Heat-bath dynamics of the Blume–Emery–Griffiths chain

Each site of an infinite chain has a spin +, 0 or −. A configuration's weight has a factor 1/2 for each bond +− or −+, 2 for each spin 0 and 2 for each spin +. At rate 1 each site is redrawn given all the others. Bound the generator's gap Δ in equilibrium.

All bounds are rounded outwards (lower ones down, upper ones up). The percentage width comes from the printed bounds, as does the percentage after “at least”, which is rounded down.

Minus the generator is H = Σhᵢ, with projectors hᵢ = 1 − (conditional average over site i). In each context, with a dot for that site, the odds of +:0:− are
8:8:1 in +·+
4:4:1 in +·0 0·+
2:4:1 in +·− −·+
2:2:1 in 0·0
1:2:1 in 0·− −·0
1:4:2 in −·−

Path coupling gives Δ ≥ κ if a one-site difference between two copies always heals faster, by κ, than it spreads. The difference heals at rate 1, and spreads at the total variation by which it shifts a neighbour's law. When the site beyond is +, 0, −, that is:
difference | either side | worst total
+/0 | 8/153, 4/45, 3/28 | 3/14
+/− | 22/119, 7/36, 1/7 | 7/18
0/− | 10/63, 3/20, 3/28 | 20/63
So κ = 1 − 7/18 = 11/18.

H² is H plus anticommutators, and only nearby ones can be negative. They obey {hᵢ,hⱼ} ≥ −c(hᵢ + hⱼ), with c the largest canonical correlation below 1 between the two sites, given the rest. The leading cases, one for each nonzero value:
context | joint weights | c²
+··+ | [[16,16,2], [16,16,4], [2,4,1]] | 0.0144
+··0 | [[8,8,2], [8,8,4], [1,2,1]] | 96390x² − 2381x + 8 = 0, x = 0.0207
+··− | [[8,16,4], [8,16,8], [1,4,2]] | 52479x² − 1295x + 4 = 0, x = 0.0211
0··0 | [[4,4,1], [4,4,2], [1,2,1]] | 32400x² − 1009x + 4 = 0, x = 0.0265
0··− | [[4,8,2], [4,8,4], [1,4,2]] | 17640x² − 511x + 2 = 0, x = 0.0243
−··− | [[2,4,1], [4,8,4], [1,4,2]] | (196x − 1)(49x − 1) = 0, x = 1/49
So c ≤ 0.163: H² ≥ (1 − 2c)H gives Δ ≥ 0.674.

The transfer matrix on +, 0, − is [[4,4,1], [4,4,2], [2,4,2]]/2. From 2x³ − 10x² + 3x + 2 = 0 its top eigenvalue is 4.629, with left vector (1, 1.095, 0.4395) and right (1, 1.095, 0.8789). Unrounded, these give P(++) = 0.1671, P(+0) = 0.1830, P(+−) = 0.0367, P(0+) = 0.1830, P(00) = 0.2004, P(0−) = 0.0804, P(−+) = 0.0367, P(−0) = 0.0804, P(−−) = 0.0323.

Upper bounds. A test function Σₓe^(ikx)uₓ gives Δ ≤ f/S, its Dirichlet form over its variance, per site. Below, [w] is 1 where the string w occurs and 0 elsewhere. For u = spin at k = 0, f sums probability × rate × |change|² over one direction of each move that contributes: +(0→+)+ 0.07220 × 8/17 × 1; +(0→+)0 0.07906 × 4/9 × 1; +(0→+)− 0.03173 × 2/7 × 1; +(−→+)+ 0.009025 × 8/17 × 4; +(−→+)0 0.01976 × 4/9 × 4; +(−→+)− 0.007932 × 2/7 × 4; +(−→0)+ 0.009025 × 8/17 × 1; +(−→0)0 0.01976 × 4/9 × 1; +(−→0)− 0.007932 × 4/7 × 1; 0(0→+)+ 0.07906 × 4/9 × 1; 0(0→+)0 0.08656 × 2/5 × 1; 0(0→+)− 0.03474 × 1/4 × 1; 0(−→+)+ 0.01976 × 4/9 × 4; 0(−→+)0 0.04328 × 2/5 × 4; 0(−→+)− 0.01737 × 1/4 × 4; 0(−→0)+ 0.01976 × 4/9 × 1; 0(−→0)0 0.04328 × 2/5 × 1; 0(−→0)− 0.01737 × 1/2 × 1; −(0→+)+ 0.03173 × 2/7 × 1; −(0→+)0 0.03474 × 1/4 × 1; −(0→+)− 0.01394 × 1/7 × 1; −(−→+)+ 0.007932 × 2/7 × 4; −(−→+)0 0.01737 × 1/4 × 4; −(−→+)− 0.006972 × 1/7 × 4; −(−→0)+ 0.007932 × 4/7 × 1; −(−→0)0 0.01737 × 1/2 × 1; −(−→0)− 0.006972 × 4/7 × 1. S is the Fourier sum of the covariances at all distances, and both come from unrounded values. The best few distinct bounds from each length of string, with k the best multiple of π/2 or π/3 for each u:
u | mean | covariance at distance 0, 1, … | k | S | f | Δ ≤
spin | 0.237 | 0.480, 0.0696, 0.0104 | 0 | 0.643 | 0.459 | 0.714
[+] | 0.387 | 0.237, 0.0175, 0.00379 | 0 | 0.2809 | 0.2297 | 0.818
[0] | 0.464 | 0.249, −0.0147, 0.00133 | π | 0.281 | 0.246 | 0.876
[−] | 0.149 | 0.127, 0.00995, 0.00208 | 0 | 0.152 | 0.123 | 0.810
[++] | 0.167 | 0.139, 0.0443, 0.00326 | 0 | 0.236 | 0.263 | 1.12
[+0] | 0.183 | 0.150, −0.0335, 0.000670 | π | 0.2184 | 0.2749 | 1.26
[+++] | 0.0722 | 0.0670, 0.0260, 0.00826 | 0 | 0.137 | 0.199 | 1.46
[0+0] | 0.0866 | 0.0791, −0.00749, 0.00866 | π | 0.113 | 0.160 | 1.42
Optimizing u on 2, 3, 4, 5 sites (6, 18, 54, 162 parameters, 0.08 s) gives Δ ≤ 0.70970, 0.70937, 0.70936, 0.70936 at k = 0.

Lower bounds. Let εₘ be the least nonzero level of m consecutive terms with the worst fixed boundary. Terms more than 1 apart commute, so their products are ≥ 0, and ‖h‖ ≤ 1. Squaring the block and adding its translates, as Knabe did, then gives Δ ≥ (mεₘ − 1)/(m − 1). A semidefinite program also finds a γ for which H² − γH splits into positive m-term pieces and positive distant products, so Δ ≥ γ.
m | largest matrix | εₘ ≥ | that boundary | Knabe | unknowns in the program | γ | seconds
2 | 9 | 0.8372 | 0…0 | 0.6744 | 27 | 0.7000 | 0.03
3 | 27 | 0.7826 | 0…0 | 0.6739 | 324 | 0.70907 | 0.08
4 | 81 | 0.7574 | 0…0 | 0.676 | – | not run | 0.02
5 | 243 | 0.7434 | 0…0 | 0.679 | – | not run | 0.2

So 0.70907 ≤ Δ ≤ 0.70936, a width of 0.041% of the upper bound. The level ε₅ exceeds Δ by at least 4.7%.